Bounds on the addition energy of a 12-site piece of the triangular lattice in the Hubbard model

The sites, with one orbital each, lie on a triangular grid:

     1       2   3
   4   5       6
 7   8   9  10  11
          12

The 18 nearest-neighbour bonds are 2–3, 4–5, 7–8–9–10–11, 1–4, 1–5, 2–6, 3–6, 4–7, 4–8, 5–8, 5–9, 6–10, 6–11, 9–12 and 10–12. The Hamiltonian is H = −t Σ hᵢⱼ + U Σ nᵢ↑nᵢ↓, where hᵢⱼ = Σσ (c†ᵢσ cⱼσ + h.c.) hops along a bond. Here t = 1 and U = 4, so energies are in units of t.

E(N) is the lowest energy of this finite lattice model with N electrons and any spin. We bound Δ = E(14) + E(12) − 2E(13).

Bounds are rounded outwards (lower ones down, upper ones up). Differences and percentages come from the printed numbers.

The one-electron levels are −3.382, −2.699, −1.694, −0.618 (twice), 0.148, 1, 1.295, 1.385, 1.618 (twice) and 1.947, so 13 free electrons leave an open shell, with one in the orbital at 1. Site by site, the frontier orbital is (0, 0.71, −0.71, 0, 0, 0, 0, 0, 0, 0, 0, 0) at 1.

energy | N = 12 | N = 13 | N = 14 | second difference
free electrons | −17.726 | −16.726 | −15.726 | 0.000
least interaction energy | 0 | 4 | 8 | 0
best determinant found (upper bounds) | −6.387 | −3.817 | −0.648 | 0.599
Lanczos vector (upper bounds) | −8.354 | −5.463 | −1.945 | 0.627

The Lanczos vectors have spins 0, 1/2 and 0. To prove Δ > 0, lower bounds on E(12) and E(14) must add up to more than 2×(−5.463) = −10.926. For each N we minimize ⟨H⟩ over moments for which ⟨A†B⟩ is a positive semidefinite matrix and ⟨A†(Σnᵢ − N)⟩ = 0, averaging over the four permutations of the sites that preserve H, and verify the dual solution in interval arithmetic. For N = 13 every multiplet has a member with total Sᶻ = ½, so that is fixed too. Rung 0 draws A and B from 1, cᵢσ, nᵢ, nᵢ↑nᵢ↓, cᵢ↑cᵢ↓ and the spins Sᵢ, and each later rung adds a family, all together with adjoints, spin-rotated images and i ↔ j.

rung | added | most moments | seconds | E(12) ≥ | E(13) ≥ | E(14) ≥ | Δ ≥ | Δ ≤
0 | – | 538 | 0.5 | −17.167 | −12.584 | −7.584 | −13.825 | 14.869
1 | nᵢ↓cᵢ↑ on the 12 sites | 772 | 0.7 | −10.219 | −7.261 | −3.913 | −3.206 | 4.223
2 | Sᶻᵢcⱼ↑ + S⁻ᵢcⱼ↓ on the 18 bonds | 2130 | 5.9 | −8.952 | −6.041 | −2.639 | −0.665 | 1.783
3 | c†ᵢσ cⱼσ′ and cᵢσ cⱼσ′ on the 18 bonds | 3921 | 32 | −8.891 | −5.960 | −2.580 | −0.545 | 1.621

No rung decides the sign of Δ, which the trial states put at 0.627. The last brackets on the three energies are 0.537, 0.497 and 0.635 wide, which makes that on Δ 2.166 wide, or 345% of the trial states' |Δ|.

Rung 2 gives these bounds when it is told less about the sector.

rung 2 with | E(12) ≥ | E(13) ≥ | E(14) ≥ | Δ ≥ | Δ ≤
no condition on Sᶻ | −8.952 | −6.066 | −2.639 | −0.665 | 1.833
only ⟨Σnᵢ⟩ = N | −8.952 | −6.066 | −2.639 | −0.665 | 1.833

These are some of the last rung's uncertified moments, with the symmetry-averaged trial states' in brackets.

moment | N = 12 | N = 13 | N = 14
⟨n₁⟩ | 1.040 (1.061) | 1.098 (1.082) | 1.184 (1.134)
⟨n₂⟩ | 0.994 (0.924) | 1.132 (1.175) | 1.215 (1.255)
⟨n₄⟩ | 0.992 (1.001) | 1.042 (1.013) | 1.129 (1.042)
⟨n₅⟩ | 1.007 (1.038) | 1.066 (1.069) | 1.144 (1.138)
⟨n₆⟩ | 0.936 (0.927) | 1.033 (1.022) | 1.115 (1.118)
⟨n₉⟩ | 1.002 (1.018) | 1.060 (1.037) | 1.139 (1.097)
⟨n₁₀⟩ | 0.954 (0.964) | 1.040 (1.025) | 1.131 (1.234)
Σ⟨nᵢ↑nᵢ↓⟩ | 1.411 (1.596) | 1.978 (2.179) | 2.644 (2.786)

Around other electron numbers, rung 2 gives:

N | E(N) ≥ | E(N) ≤ | Δ ≥ | trial Δ | Δ ≤
9 | −13.353 | −12.873 | – | – | –
10 | −12.589 | −12.137 | −0.107 | 0.968 | 1.872
11 | −11.028 | −10.433 | −0.675 | 0.375 | 1.565
12 | −8.952 | −8.354 | −0.361 | 0.812 | 2.008
13 | −6.041 | −5.463 | −0.665 | 0.627 | 1.783
14 | −2.639 | −1.945 | −0.948 | 0.290 | 1.678
15 | 1.203 | 1.863 | −0.965 | 0.400 | 1.720
16 | 5.400 | 6.071 | −0.941 | 0.096 | 1.438
17 | 9.998 | 10.375 | – | – | –